Rotational levels of ¹³⁹La¹⁹F up to J = 80

For the ¹Σ⁺ state of ¹³⁹La¹⁹F, let ρ = r/(2.075 Å) > 0 be the scaled bond length and z = 1 − 1/ρ. At rotational quantum number J, in cm⁻¹,

H_J = 0.2343(−d²/dρ² + J(J + 1)/ρ²) + V, V = 346300z² − 359000z³ − 356000z⁴ − 155000z⁵ + 13000000z⁶.

The constant B = 0.2343 belongs to the reduced mass 16.713 u. V was fitted to CCSD(T)/def2-TZVPP energies from 1.86 to 2.40 Å (rms error 1 cm⁻¹ about its unrounded minimum) and made to keep a single well outside that range; the rounded numbers define H_J.

Bound the lowest eigenvalue E(J) for J ≤ 80, and the rotational constant B₀ = 0.2343⟨1/ρ²⟩ of the J = 0 state. All claims are about this model, not about experiment.

Bounds, including the coefficients of linear ones, the range of B₀'s percentage change and any figure marked "at least", are rounded outwards (lower ones down, upper ones up). Gaps and percentages come from the printed numbers.

By Sturm's theorem V ≥ 278870z² for all z < 1. The right side is Kratzer's potential, 278870/ρ² − 557740/ρ + 278870. Its 1/ρ² term joins the centrifugal one, leaving a Coulomb problem at any J. With g = 278870/0.2343 = 1190226.21 and n = ½ + √(g + (J + ½)²),

E(J) ≥ 278870·(1 − g/n²).

At J = 0, n = 1091.475002 and E ≥ 255.4; at J = 80, n = 1094.440792 and E ≥ 1763.4. The curve 278000z², also under V and with its own g = 1186513.02, gives a lower bound β on the next level when n is raised by 1.

Trial functions ρ^p exp(−bρ) have rational moments. For J = 0 take p = 1213.8 and b = 1212, so that (2427.6 − k)⟨zᵏ⁺¹⟩ = (3.6 − 2k)⟨zᵏ⟩ + k⟨zᵏ⁻¹⟩ and ⟨z⟩ = 0.00148, ⟨z²⟩ = 0.000413077, ⟨z³⟩ = 1.15×10⁻⁶, ⟨z⁴⟩ = 5.10×10⁻⁷, ⟨z⁵⟩ = 9.80×10⁻¹⁰ and ⟨z⁶⟩ = 1.05×10⁻⁹. The kinetic energy is 0.2343·1212²/2426.6 = 141.834 and ⟨V⟩ = 143.049 − 0.415 − 0.182 − 0.0002 + 0.014. The sum ε, rounded up below, is an upper bound, and with the variance σ² Temple's lower bound is ε − σ²/(β − ε).

J | Kratzer's bound | p | b | ε | σ² | β | Temple's bound
0 | 255.4 | 1213.8 | 1212 | 284.30 | 54.3 | 764.1 | 284.18
20 | 353.7 | 1212.1 | 1210 | 382.44 | 55.2 | 862 | 382.31
40 | 638.6 | 1213.1 | 1210 | 667.16 | 54.3 | 1146.2 | 667.04
60 | 1109.2 | 1210.8 | 1206 | 1137.56 | 54.7 | 1615.5 | 1137.43
80 | 1763.4 | 1207.1 | 1200 | 1792.08 | 55.6 | 2267.9 | 1791.95

At J = 80 the gap between the bounds, relative to the rotational energy 1508, is 1.9% with Kratzer's curve (200 ms) and 0.0086% with Temple's (60 ms, given β). Mixing in the powers ρ^(p−2) to ρ^(p+2) gives [1792.039961, 1792.039993], or 2.1×10⁻⁶% (4 ms, given β, p and b), and with ρ^(p−4) to ρ^(p+4) the gap is 6.6×10⁻⁸% (8 ms). Those nine functions give 284.267792 ≤ E(0) ≤ 284.267793, 382.398062 ≤ E(20) ≤ 382.398063, 667.125367 ≤ E(40) ≤ 667.125368, 1137.519537 ≤ E(60) ≤ 1137.519538 and 1792.039988 ≤ E(80) ≤ 1792.039989.

H_J is linear in λ = J(J + 1), so E is a minimum of linear functions and concave in λ. It lies above the chord from λ = 0 to 6480, and below the line given by the J = 0 trial function, whose ⟨1/ρ²⟩ is 2424²/(2427.6·2426.6). For all 81 values of J at once,

284.267 + 0.23268λ ≤ E(J) ≤ 284.3 + 0.233702λ.

At J = 40 (λ = 1640) this reads 665.8622 ≤ E ≤ 667.57128. The chord loses 1.3 there, against 29 for Kratzer's curve.

B₀ is the slope at λ = 0, so it lies between the slopes of the chords on either side. The operator is just as well defined for the unphysical λ = ±¼. Thirteen functions give E ≥ 284.2093649353 at λ = −¼, E ≤ 284.2677924952 at 0 and E ≥ 284.3262200351 at ¼, so 0.233710159 ≤ B₀ ≤ 0.233710240. Zero-point motion thus changes the rotational constant of ¹³⁹La¹⁹F by −0.2518% to −0.2517%. Dunham's first-order estimate, with ω = 2√(0.2343·346300) and a₁ = −359000/346300 − 2, is B + 3B²(1 + a₁)/ω = 0.233711231, too high by at least 9.9×10⁻⁷.

Concavity also makes the rigid rotor E(0) + B₀λ an upper bound. Its certified excess, beside the usual centrifugal estimate (0.2343²/346300)λ², is:

J | excess | estimate
20 | [0.027995, 0.028032] | 0.0279634
40 | [0.42708, 0.42722] | 0.426363
60 | [2.12743, 2.12774] | 2.12351
80 | [6.66963, 6.67017] | 6.6564

At J = 80 the estimate is too low by at least 0.013.

Gaps and ratios use the printed bounds unless stated. Intermediate decimals and uncertified values are each rounded from full precision.